Density-matrix bounds for acetyl fluoride (C₂H₃FO) as the C1–C2 bond stretches, (8e, 7o)

The model geometry is Cs, with these bond lengths in Å: C1–C2 1.48; C2–F 1.37; C2–O 1.18; C1–H1, C1–H2 1.09; C1–H3 1.09. Angles: F–C2–C1 110°, O–C2–C1 131°, H3–C1–C2 110°, H1–C1–C2 109°. Dihedrals: H1–C1–C2–F 59°, H3–C1–C2–F 180°, O–C2–C1–H3 0°. From there C1–C2 is set to r = 1.3, 1.48, 1.8, 2.1, 2.5, 3 and 3.7 Å, the pieces moving rigidly. At each point H is the Coulomb Hamiltonian of 8 electrons in the 7 natural orbitals of a ¹A′ CASSCF/cc-pVDZ solution, with 12 inner orbitals (11 a′, 1 a″) kept full. This finite model is defined by its integrals in double precision, and its lower bounds say nothing about the continuum.

Orbitals at 1.48 Å (Cs labels; main atomic weights):
1 (a″): σ(C1–H1, C1–H2); C1 2p 52%, H1/H2 1s 37%
2 (a′): σ(C1–C2, C1–H3); C1 2p 34%, C2 2p 20%, C1 2s 17%
3 (a′): σ(C1–C2, C1–H3); C1 2p 52%, H3 1s 29%
4 (a″): π(C2–O); O 2p 66%, C2 2p 31%
5 (a″): π*(C2–O); C2 2p 60%, O 2p 33%
6 (a′): σ*(C1–H3); H3 1s 49%, C1 2p 23%
7 (a′): σ*(C1–C2); C1 2p 42%, C2 2s 24%, C2 2p 18%

E(r) is H's lowest singlet eigenvalue, in millihartree (mEh) from −251.813 hartree. The correlation energy will mean its depth below the restricted Hartree–Fock solution of H that is reached from Φ, the closed-shell determinant of these orbitals with most weight in that state. How do the lower bounds hold up along this path, and do MP2 or coupled cluster fall below them?

Energy bounds are rounded outwards (lower ones down, upper ones up), and MP2, CCSD and CCSD(T) energies towards E. The bounds' gaps, and the percentages that follow, come from the printed numbers.

⟨H⟩ is linear in the one- and two-electron density matrices (the moments), so its minimum under conditions that every state obeys is a lower bound, here certified in interval arithmetic. The minimizing moments are called the optimum. With annihilators a, occupations n = a†a and their total N, ⟨B†B⟩ ≥ 0 for any linear combination B of monomials aa (D), a†a† (Q) or a†a (G). For aaa (T1) or a†aa (T2), the three-electron terms cancel in ⟨B†B + BB†⟩ ≥ 0. The moments are spin-invariant, and obey the sum rules ⟨X(N − 8)⟩ = ⟨XS_z⟩ = 0 for X = 1 or a†a.

Full CI gives the trial state Ψ (¹A′), which is numerically exact, so the gaps below are the lower bounds' own slack.
r | natural occupations | weight of Φ | correlation energy | E ≤
1.3 Å | 2.00 1.99 1.98 1.94 0.06 0.02 0.01 | 0.96 | 61.6 | −30.602
1.48 Å | 2.00 1.98 1.98 1.94 0.06 0.02 0.02 | 0.95 | 66.9 | −67.116
1.8 Å | 2.00 1.98 1.96 1.94 0.07 0.04 0.02 | 0.94 | 77.2 | −40.088
2.1 Å | 2.00 1.98 1.93 1.91 0.09 0.07 0.02 | 0.91 | 89.1 | 5.898
2.5 Å | 2.00 1.98 1.93 1.78 0.22 0.07 0.02 | 0.85 | 112 | 54.858
3 Å | 2.00 1.98 1.93 1.51 0.49 0.07 0.02 | 0.72 | 152 | 86.741
3.7 Å | 2.00 1.98 1.93 1.20 0.80 0.07 0.02 | 0.57 | 211 | 99.263

Lower bounds, with each gap as a share of the correlation energy:
r | DQ | DQG | DQG+T1 | DQG+T1+T2
1.3 Å | −113.7 (135%) | −34.05 (5.6%) | −31.167 (0.92%) | −30.635 (0.054%)
1.48 Å | −162.1 (142%) | −70.96 (5.7%) | −67.675 (0.84%) | −67.160 (0.066%)
1.8 Å | −192.5 (197%) | −44.49 (5.7%) | −40.742 (0.85%) | −40.157 (0.089%)
2.1 Å | −361 (412%) | 1.30 (5.2%) | 5.148 (0.84%) | 5.814 (0.094%)
2.5 Å | −510 (504%) | 50.07 (4.3%) | 54.048 (0.72%) | 54.784 (0.066%)
3 Å | −636 (475%) | 82.38 (2.9%) | 86.232 (0.33%) | 86.707 (0.022%)
3.7 Å | −768 (411%) | 96.11 (1.5%) | 99.048 (0.10%) | 99.255 (0.0038%)
mean seconds | 0.1 | 0.3 | 0.6 | 3.0

Next is the DQG optimum, uncertified. An eigenvalue is the least value of a condition's mean square over B with coefficients of norm 1 (– if above −10⁻⁵).
r | DQG gap | largest difference from Ψ's occupations | T1 eigenvalue | T2 eigenvalue | gap closed by T1
1.3 Å | 3.448 | 0.0021 | −0.0023 | −0.0037 | 84%
1.48 Å | 3.844 | 0.0030 | −0.0033 | −0.0047 | 85%
1.8 Å | 4.402 | 0.0034 | −0.0050 | −0.0077 | 85%
2.1 Å | 4.598 | 0.0041 | −0.0072 | −0.012 | 84%
2.5 Å | 4.788 | 0.0056 | −0.010 | −0.015 | 83%
3 Å | 4.361 | 0.0087 | −0.012 | −0.018 | 88%
3.7 Å | 3.153 | 0.025 | −0.014 | −0.021 | 93%

At 1.48 Å, Ψ has the leading weights |2222000⟩ 0.952, |2220200⟩ 0.030, |2202020⟩ 0.0031 (digits are occupations of that point's natural orbitals, in order). The DQG optimum violates T2, for example on orbitals 2, 3 [σ(C1–C2, C1–H3)], 5 [π*(C2–O)] and 6 [σ*(C1–H3)]. Take B₁ = a†₅↓a₆↑a₂↑ and B₂ = a†₅↓a₆↑a₃↑ (braces are anticommutators).
rounded mean of | Ψ | DQG
{B₁†, B₁} = n₂↑(1−n₅↓)n₆↑ + (1−n₂↑)n₅↓(1−n₆↑) = n₅↓ − n₂↑n₅↓ + n₂↑n₆↑ − n₅↓n₆↑ | 0.0053 | 0.0036
{B₂†, B₂} = n₃↑(1−n₅↓)n₆↑ + (1−n₃↑)n₅↓(1−n₆↑) | 0.0042 | 0.0036
{B₁†, B₂} = [(1−n₅↓)n₆↑ − n₅↓(1−n₆↑)]a†₂↑a₃↑ = −(n₅↓ − n₆↑)a†₂↑a₃↑ | −0.0039 | −0.0047
In the last column the cross term's size exceeds the Cauchy–Schwarz limit √(0.0036×0.0036) = 0.0036. For B = B₁ + B₂, ⟨B†B + BB†⟩ = 0.0036 + 0.0036 − 2×0.0047 = −0.0022, against 0.0017 in Ψ. Alone, this 2×2 block gives E ≥ −70.91, closing 1.3% of the gap.

That optimum also violates T1, for example on orbitals 2, 3 [σ(C1–C2, C1–H3)], 4 [π(C2–O)] and 6 [σ*(C1–H3)]. Take B₁ = a₆↑a₄↓a₂↑ and B₂ = a₆↑a₄↓a₃↑.
rounded mean of | Ψ | DQG
{B₁†, B₁} = n₂↑n₄↓n₆↑ + (1−n₂↑)(1−n₄↓)(1−n₆↑) = 1 − n₂↑ − n₄↓ − n₆↑ + n₂↑n₄↓ + n₂↑n₆↑ + n₄↓n₆↑ | 0.0053 | 0.0037
{B₂†, B₂} = n₃↑n₄↓n₆↑ + (1−n₃↑)(1−n₄↓)(1−n₆↑) | 0.0041 | 0.0036
{B₁†, B₂} = [n₄↓n₆↑ − (1−n₄↓)(1−n₆↑)]a†₂↑a₃↑ = −(1 − n₄↓ − n₆↑)a†₂↑a₃↑ | −0.0039 | −0.0047
In the last column the cross term's size exceeds the Cauchy–Schwarz limit √(0.0037×0.0036) = 0.0036. For B = B₁ + B₂, ⟨B†B + BB†⟩ = 0.0037 + 0.0036 − 2×0.0047 = −0.0021, against 0.0016 in Ψ. Alone, this 2×2 block gives E ≥ −70.92, closing 1.0% of the gap.

At 2.5 Å, where the DQG gap is largest in mEh, Ψ has the leading weights |2222000⟩ 0.851, |2220200⟩ 0.102, |2202020⟩ 0.027. The DQG optimum violates T2, for example on orbitals 3 [π(C2–O)], 4 [σ(C1–C2)], 5 [σ*(C1–C2)] and 6 [π*(C2–O)]. Take B₁ = a†₄↓a₃↓a₃↑ and B₂ = a†₅↑a₆↑a₃↑.
rounded mean of | Ψ | DQG
{B₁†, B₁} = n₃↑n₃↓(1−n₄↓) + (1−n₃↑)(1−n₃↓)n₄↓ = n₄↓ + n₃↑n₃↓ − n₃↑n₄↓ − n₃↓n₄↓ | 0.132 | 0.128
{B₂†, B₂} = n₃↑(1−n₅↑)n₆↑ + (1−n₃↑)n₅↑(1−n₆↑) | 0.003 | −0.001
{B₁†, B₂} = [n₃↑ + (1−n₃↑)]a†₃↓a†₅↑a₆↑a₄↓ = a†₃↓a†₅↑a₆↑a₄↓ | 0.018 | 0.025
The last column's −0.001 for B₂ is already impossible, and the cross term makes it worse. For B = B₁ − 4B₂, ⟨B†B + BB†⟩ = 0.128 − 16×0.001 − 8×0.025 = −0.088, against 0.036 in Ψ. Alone, this 2×2 block gives E ≥ 51.05, closing 20% of the gap.

That optimum also violates T1, for example on orbitals 3 [π(C2–O)], 4 [σ(C1–C2)], 5 [σ*(C1–C2)] and 6 [π*(C2–O)]. Take B₁ = a₅↑a₃↓a₃↑ and B₂ = a₆↑a₄↓a₃↑.
rounded mean of | Ψ | DQG
{B₁†, B₁} = n₃↑n₃↓n₅↑ + (1−n₃↑)(1−n₃↓)(1−n₅↑) = 1 − n₃↑ − n₃↓ − n₅↑ + n₃↑n₃↓ + n₃↑n₅↑ + n₃↓n₅↑ | 0.132 | 0.132
{B₂†, B₂} = n₃↑n₄↓n₆↑ + (1−n₃↑)(1−n₄↓)(1−n₆↑) | 0.003 | −0.002
{B₁†, B₂} = [n₃↑ + (1−n₃↑)]a†₃↓a†₅↑a₆↑a₄↓ = a†₃↓a†₅↑a₆↑a₄↓ | 0.018 | 0.025
The last column's −0.002 for B₂ is already impossible, and the cross term makes it worse. For B = B₁ − 4B₂, ⟨B†B + BB†⟩ = 0.132 − 16×0.002 − 8×0.025 = −0.100, against 0.036 in Ψ. Alone, this 2×2 block gives E ≥ 50.97, closing 19% of the gap.

At 3.7 Å, Ψ has the leading weights |2222000⟩ 0.573, |2220200⟩ 0.381, |2202020⟩ 0.018. The DQG optimum violates T1, for example on orbitals 3 [π(C2–O)], 4 [σ(C1–C2)] and 6 [π*(C2–O)]. For B = a₆↓a₄↑a₃↑, {B†, B} = n₃↑n₄↑n₆↓ + (1−n₃↑)(1−n₄↑)(1−n₆↓) = 1 − n₃↑ − n₄↑ − n₆↓ + n₃↑n₄↑ + n₃↑n₆↓ + n₄↑n₆↓ has the mean 0.001 in Ψ, but −0.004 in that optimum. Alone, this inequality, the better of two tried, gives E ≥ 96.22, closing 3.5% of the gap.

MP2, CCSD (iterated from the CISD amplitudes) and CCSD(T) are floating-point values for the same H, on the restricted Hartree–Fock solution that Φ relaxes to. A value below a lower bound is marked with the first rung that shows it. A ? means that the printed bounds do not decide. Unmarked values lie above E.
r | HOMO–LUMO gap (hartree) | MP2 | CCSD | CCSD(T)
1.3 Å | 0.81 | −9.8 | −30.453 | −30.565
1.48 Å | 0.82 | −44.0 | −66.951 | −67.071
1.8 Å | 0.82 | −12.1 | −39.86 | −40.025
2.1 Å | 0.70 | 40.2 | 6.21 | 5.959
2.5 Å | 0.48 | 102.1 | 55.30 | 54.833 ?
3 Å | 0.33 | 155.5 | 87.20 | 86.20 < DQG+T1
3.7 Å | 0.21 | 183.7 | 99.383 | 97.33 < DQG+T1
CCSD(T) is below this H's exact energy at 3 Å and 3.7 Å, at 3.7 Å by at least 99.255 − 97.33 = 1.925 mEh (0.91% of the correlation energy).

One point's lower bound and another's upper bound enclose E(3.7 Å) − E(1.48 Å), which the trial energies put at 166.379.
conditions | at least | at most | width over that
DQG | 96.11 − (−67.116) = 163.226 | 99.263 − (−70.96) = 170.223 | 4.2%
DQG+T1 | 99.048 − (−67.116) = 166.164 | 99.263 − (−67.675) = 166.938 | 0.47%
DQG+T1+T2 | 99.255 − (−67.116) = 166.371 | 99.263 − (−67.160) = 166.423 | 0.031%
DQG proves that 1.48 Å is the lowest of these points in this orbital space, whereas DQ cannot rule out 1.3 Å, 1.8 Å, 2.1 Å, 2.5 Å, 3 Å or 3.7 Å.